Quantum Max Cut on a graph with 9 vertices and 15 edges

On 9 qubits, hᵢⱼ = (1 − SWAPᵢⱼ)/2 projects on a singlet. Bound the top eigenvalue λ of Σ hᵢⱼ over the 15 edges 1–2, 1–7, 2–3, 3–4, 3–5, 3–6, 3–9, 4–5, 4–7, 5–6, 6–7, 6–8, 7–8, 7–9, 8–9.

Bounds are rounded outwards (lower ones down, upper ones up). Percentages come from the printed bounds, and the share of λ that the matching achieves is rounded down.

Any state's score bounds λ from below. A maximum cut, {1,2,4,6,9} | {3,5,7,8}, misses 1–2, 3–5, 7–8, and scores 12/2 as a product state. Singlets on the matching 1–7, 3–9, 4–5, 6–8 leave 1/4 on the other edges, and score 4 + 11/4 = 6.75.

From above, a star of d edges has Σh ≤ (d+1)/2, so the positive parts of 2⟨h⟩ − 1 form a fractional matching. Its dual, yᵢ + yⱼ ≥ 1 with y = 1/2 on every vertex, gives λ ≤ (15 + 4.5)/2 = 9.75.

Squares of Hermitian operators are nonnegative, and expand by h² = h and {hᵢⱼ, hᵢₖ} = (hᵢⱼ + hᵢₖ − hⱼₖ)/2. Images are under (1 2)(3 7)(4 9)(5 8).
  (3 − 2(h₁₂ + h₁₇))² = 9 − 6(h₁₂ + h₁₇) − 2h₂₇, weight 27, 2 images
  (6 − 2h₃₄ − 4h₄₅ − 3h₄₇)² = 36 − 13h₃₄ − 22h₄₅ − 18h₄₇ − 4h₃₅ − 3h₃₇ − 6h₅₇, weight 9, 2 images
  (6 − 2(h₃₆ + h₆₇) − 3(h₅₆ + h₆₈))² = 36 − 12(h₃₆ + h₆₇) − 16.5(h₅₆ + h₆₈) − 3(h₃₅ + h₃₈ + h₅₇ + h₇₈) − 2h₃₇ − 4.5h₅₈, weight 17
  (4 − 2(h₁₇ + h₄₇) − (h₆₇ + h₇₈ + h₇₉))² = 16 − 7(h₁₇ + h₄₇) − 4(h₆₇ + h₇₈ + h₇₉) − 2h₁₄ − (h₁₆ + h₁₈ + h₁₉ + h₄₆ + h₄₈ + h₄₉) − 0.5(h₆₈ + h₆₉ + h₈₉), weight 23, 2 images
  (3 − 2(h₃₄ + h₃₅ + h₄₅))² = 9 − 6(h₃₄ + h₃₅ + h₄₅), weight 19, 2 images
  (3 − 2(h₃₅ + h₃₆ + h₅₆))² = 9 − 6(h₃₅ + h₃₆ + h₅₆), weight 5, 2 images
The weighted sum is ≥ 0, with constant 2×27×9 + 2×9×36 + 17×36 + 2×23×16 + 2×19×9 + 2×5×9 = 2914. Dropping non-edges, each coefficient of −h should reach 323:
  1–2: 2×27×6 = 324
  1–7, 2–3: 27×6 + 23×7 = 323
  3–4, 7–9: 9×13 + 23×4 + 19×6 = 323
  3–5, 7–8: 9×4 + 17×3 + 23×4 + 19×6 + 5×6 = 323
  3–6, 6–7: 17×12 + 23×4 + 5×6 = 326
  3–9, 4–7: 9×18 + 23×7 = 323
  4–5, 8–9: 9×22 + 23×0.5 + 19×6 = 323.5
  5–6, 6–8: 17×16.5 + 23×0.5 + 5×6 = 322, short by 1 each
Since h ≤ 1, λ ≤ (2914 + 2)/323 < 9.0279.

Diagonalization certifies 8.05851 ≤ λ ≤ 8.05852. Measured from the lower end, the stars are 21% off and these squares 12%. At level k of a hierarchy, a semidefinite program finds the best sum of squares of degree-k polynomials in Paulis or swaps:
  Pauli level 1 (20 moments): λ ≤ 11.2923, 40% off
  swap level 1 (218 moments): λ ≤ 8.3305, 3.4% off
  Pauli level 2 (218 moments): λ ≤ 8.2170, 2.0% off
  swap level 1 plus products of two edges (671 moments, 0.7 s): λ ≤ 8.05852, <0.001% off

Uncertified ⟨h⟩ at swap level 1 (in brackets, the top eigenstate), for one edge of each symmetry class: 0.78 (0.96) on 1–2, 0.57 (0.34) on 1–7, 0.46 (0.58) on 3–4, 0.22 (0.06) on 3–5, 0.52 (0.58) on 3–6, 0.66 (0.69) on 3–9, 0.72 (0.67) on 4–5, 0.62 (0.62) on 5–6. The relaxation puts 12.231 on the 36 pairs within {1…9}, where a total spin ≥ 1/2 allows (9 − 1)(9 + 3)/8 = 12. That constraint alone gives 8.2786, closing 19% of the gap.

Total spin 9/2 scores 0. For each lower total spin S, the top eigenvalue, and its bound from swap level 1 with ⟨hS²⟩ = S(S+1)⟨h⟩ imposed:
  S = 7/2, irrep [8,1], dimension 9 − 1 = 8: x/2 ≈ 3.450, where x⁴ − 16x³ + 87x² − 184x + 117 = 0; bound 3.450
  S = 5/2, irrep [7,2], dimension 36 − 9 = 27: 6.102; bound 6.138
  S = 3/2, irrep [6,3], dimension 84 − 36 = 48: 7.231; bound 7.460
  S = 1/2, irrep [5,4], dimension 126 − 84 = 42: 8.059; bound 8.229
Only S = 1/2 has a bound reaching λ.

By the printed squares alone, the matching achieves 6.75/9.0279 ≥ 74.7% of λ.